Bounds on the charge dispersion of a superconducting island with Josephson energy 8 cos φ + 8 cos 2φ

A superconducting island has H = 4(n − g)² + V in units of its charging energy e²/2C, with V = 8 cos φ + 8 cos 2φ. The phase φ has period 2π, and n = −i d/dφ counts Cooper pairs, with no cut-off. The offset charge is g. V has local minima of −9.00 at φ ≈ ±1.82; a local maximum of 0 at φ = π; a local maximum of 16.0 at φ = 0. Bound the charge dispersion, Δ, which is the ground energy at g = ½ minus that at g = 0.

Bounds, including derived ones, are rounded outwards (lower ones down, upper ones up). The relative width of Δ's interval comes from the printed numbers.

Gauging g away makes ψ periodic at g = 0 and antiperiodic at g = ½. Let E₀ be the lowest periodic level, and E₊ and E₋ the lowest even and odd antiperiodic ones, so that Δ = min(E₊, E₋) − E₀. In z = cos φ, V = 16z² + 8z − 8. Each of these states has the sign of a known function G, so μₜ = ∫zᵗ Gψ dφ are moments of a positive measure (Handy and Bessis). Write (H − E)Gh = GR, with primes for d/dz. Then ∫GRψ = 0 for h = zᵗ is their recursion, and their Hankel minors are nonnegative.
For E₀, with G = 1 and μ₀ = 1:
  R = (4z² − 4)h″ + 4zh′ + (16z² + 8z − 8 − E)h
  16μₜ₊₂ + 8μₜ₊₁ + [4(t² − 2) − E]μₜ − 4t(t − 1)μₜ₋₂ = 0
  μ₂ = (8 + E − 8μ₁)/16
  μ₃ = (−8 − E + 16μ₁ + 2Eμ₁)/32
  μ₄ = (96 + 4E + E² − 16Eμ₁)/256
  μ₂ − μ₁² = (8 + E − 8μ₁ − 16μ₁²)/16 ≥ 0
For E₊, with G = cos(φ/2) and μ₀ = 1:
  R = (4z² − 4)h″ + (8z − 4)h′ + (16z² + 8z − 7 − E)h
  16μₜ₊₂ + 8μₜ₊₁ + [(4t² + 4t − 7) − E]μₜ − 4tμₜ₋₁ − 4t(t − 1)μₜ₋₂ = 0
  μ₂ = (7 + E − 8μ₁)/16
  μ₃ = (1 − E + 6μ₁ + 2Eμ₁)/32
  μ₄ = (5 − 6E + E² + 240μ₁ − 16Eμ₁)/256
  μ₂ − μ₁² = (7 + E − 8μ₁ − 16μ₁²)/16 ≥ 0
For E₋, with G = sin(φ/2) and μ₀ = 1:
  R = (4z² − 4)h″ + (8z + 4)h′ + (16z² + 8z − 7 − E)h
  16μₜ₊₂ + 8μₜ₊₁ + [(4t² + 4t − 7) − E]μₜ + 4tμₜ₋₁ − 4t(t − 1)μₜ₋₂ = 0
  μ₂ = (7 + E − 8μ₁)/16
  μ₃ = (−15 − E + 6μ₁ + 2Eμ₁)/32
  μ₄ = (69 − 6E + E² − 16μ₁ − 16Eμ₁)/256
  μ₂ − μ₁² = (7 + E − 8μ₁ − 16μ₁²)/16 ≥ 0

An h with R > 0 contradicts this, and so excludes E. For G = 1 and E = −3.68,
  h = −z⁶ − 7z⁵ + 12.4z⁴ + 48z³ − 76.5z² − 97.2z + 141.3
  h′ = −6z⁵ − 35z⁴ + 49.6z³ + 144z² − 153z − 97.2
  h″ = −30z⁴ − 140z³ + 148.8z² + 288z − 153
  R = −16z⁸ − 120z⁷ + 2.72z⁶ + 197.44z⁵ + 20.032z⁴ − 86.56z³ − 5.52z² + 9.504z + 1.584
R is positive for −1 < z < 1, with minimum 0.093 at z ≈ −0.230. As h > 0 too, the local energy E + R/h exceeds E, and E₀ > −3.68 (Barta).
For G = 1 and E = −3.65,
  h = z⁶ + 8z⁵ − 14z⁴ − 55z³ + 87.6z² + 111.7z − 161.6
  h′ = 6z⁵ + 40z⁴ − 56z³ − 165z² + 175.2z + 111.7
  h″ = 30z⁴ + 160z³ − 168z² − 330z + 175.2
  R = 16z⁸ + 136z⁷ − 20.35z⁶ − 226.8z⁵ + 6.5z⁴ + 107.25z³ + 0.54z² − 11.895z + 2.16
R is positive for −1 < z < 1. Here h < 0, so the local energy E + R/h is below E, and E₀ < −3.65.
For G = sin(φ/2) and E = −3.596,
  h = −z⁶ − 2z⁵ + 12z⁴ + 14.1z³ − 68.7z² − 28.5z + 127.72
  h′ = −6z⁵ − 10z⁴ + 48z³ + 42.3z² − 137.4z − 28.5
  h″ = −30z⁴ − 40z³ + 144z² + 84.6z − 137.4
  R = −16z⁸ − 40z⁷ + 11.404z⁶ + 64.408z⁵ + 12.752z⁴ − 24.7964z³ − 6.2252z² + 2.774z + 0.84112
R is positive for −1 < z < 1, with minimum 0.018 at z ≈ −0.897. Also h > 0, so E₋ > −3.596.
For G = sin(φ/2) and E = −3.59,
  h = z⁶ + 2z⁵ − 11z⁴ − 13.05z³ + 63.3z² + 26.37z − 117.6
  h′ = 6z⁵ + 10z⁴ − 44z³ − 39.15z² + 126.6z + 26.37
  h″ = 30z⁴ + 40z³ − 132z² − 78.3z + 126.6
  R = 16z⁸ + 40z⁷ + 4.59z⁶ − 39.62z⁵ − 14.09z⁴ + 10.4205z³ + 4.107z² − 0.1617z + 0.096
R is positive for −1 < z < 1, with minimum 0.039 at z ≈ −0.600. Here h < 0, so the local energy E + R/h is below E, and E₋ < −3.59.
Together these prove 0.054 < E₋ − E₀ < 0.09. The table has the best bounds found as more moments are used, each with an exactly checked h. Diagonalization guides the search for E.

moments up to | E₀ | E₊ | E₋ | Δ | seconds
z⁴ | [−5.4, 0.1] | [−4.0, 4.1] | [−4.4, −2.9] | ≤ 2.5 | 0.06
z⁶ | [−3.92, −3.37] | [−1.68, −1.17] | [−3.624, −3.53] | ≤ 0.39 | 0.07
z⁸ | [−3.678, −3.654] | [−1.404, −1.388] | [−3.5948, −3.5909] | [0.0592, 0.0871] | 0.08
z¹⁰ | [−3.66605, −3.66557] | [−1.39718, −1.39692] | [−3.592514, −3.592431] | [0.073056, 0.073619] | 0.09
z¹² | [−3.6658139, −3.6658080] | [−1.3970372, −1.3970345] | [−3.5924787, −3.59247763] | [0.07332930, 0.07333627] | 0.1

The last interval for Δ has a width of 9.5×10⁻⁵ times its midpoint. At g = ½ the ground state is odd about φ = 0 in this gauge, and the first excitation energy lies in [2.19544043, 2.19544420].

The same method gives Δ as the capacitance is scaled, with V and the unit of energy kept.

factor | Δ
0.5 | [0.415841, 0.415905]
1 | [0.07332930, 0.07333627]
2 | [0.007450252, 0.007450270]
3 | [0.00129259, 0.00129275]